Two electrons in a harmonic trap with a dimple, in one dimension

Two electrons (ħ = m = 1) move in the continuum on the whole line, in the potential v(x) = 0.25x² − exp(−x²). They have the softened Coulomb repulsion w(r) = 0.5/√(r² + 1). E is the lowest singlet, and E′ the lowest triplet.

Bounds, including those on v, orbital energies and Onsager's cost, are rounded outwards (lower ones down, upper ones up). Gaps and the percentage recovered come from the printed numbers.

Cutting the line at ±5 with Neumann conditions can only lower E, and v ≥ 6.249 outside. With one or two electrons out there, their repulsion dropped and the rest bounded as below, the energy is at least −0.339 + 6.249 = 5.910 or 2 × 6.249 = 12.498. So a lower bound for |x| < 5 holds on the whole line, up to 5.910.

Inside the cuts, orbitals 1 to 3 have energies of at least −0.339, 0.759, 1.561. Dropping w gives E ≥ −2 × 0.339 = −0.678.

Onsager: w is positive definite, so the two electrons with countercharges 1 and 1 at −0.5 and 0.5 have energy ≥ 0, self-terms included. In place of their repulsion, v gains w(|x + 0.5|) + w(|x − 0.5|), at a cost of ½(2 + 1² + 1²)w(0) + w(1) ≤ 1.354. The new levels inside the cuts give E ≥ 2 × 0.482 − 1.354 = −0.390, recovering 72% of w's effect (about 0.400).

A preliminary trial state gives E ≤ −0.27. Bazley's inequality w ≥ P[P(w + c)⁻¹P]⁻¹P − c holds for any projection P and shift c > 0. If P keeps the orbital products with energy under the cutoff −0.27 + c, all others stay at or above −0.27, and a finite matrix gives the bound. For the orbitals (1,1) alone, ⟨w⟩ ≈ 0.401 would become 1/1.121 − 0.5 ≈ 0.392 at c = 0.5. The cutoff 0.23 keeps one singlet and gives −0.284. The final trial state's main configurations in the first eight orbitals have these uncertified weights.
orbitals | energy | in that matrix's lowest state | in the final trial state
(1,1) | −2 × 0.339 = −0.678 | 1.0000 | 0.9984
(1,3) | −0.339 + 1.561 = 1.222 | left out | 0.0009
(2,2) | 2 × 0.759 = 1.518 | left out | 0.0006
all others | – | under 0.0005 | 0.0001

Rayleigh–Ritz with walls at ±5 gives upper bounds, and gaps are relative to w's effect, 0.400.
c | cutoff | Neumann states | lower | upper | gap | time
0.5 | 0.23 | 1 | −0.2839 | −0.2747 | 2.3% | 20 ms
2 | 1.73 | 4 | −0.27845 | −0.27763 | 0.21% | 20 ms
5 | 4.73 | 16 | −0.278098 | −0.278033 | 0.016% | 20 ms
10 | 9.73 | 54 | −0.2780783 | −0.2780720 | 0.0016% | 30 ms
At the fixed cutoff 4.73, c = 0.25 gives −0.278668, c = 2.5 gives −0.278156, c = 5 gives −0.278098 and c = 5.5 gives only the omitted states' 4.73 − 5.5 = −0.77. Altogether −0.2780783 ≤ E ≤ −0.2780720.

The same method encloses the other state.
state | bound without w (inside the cuts) | main orbitals and weight | lower | upper | minus E
lowest triplet | 0.420 | (1,2), over 99% | 0.7017272 | 0.7017354 | [0.9797992, 0.9798137]

Other repulsions give:
w | E | E′ − E
0.05/√(r² + 1) | [−0.63606, −0.63605] | [1.08596, 1.08598]
0.125/√(r² + 1) | [−0.57601, −0.57600] | [1.06823, 1.06825]
0.25/√(r² + 1) | [−0.47627, −0.47626] | [1.03871, 1.03874]
0.75/√(r² + 1) | [−0.08174, −0.08173] | [0.92113, 0.92115]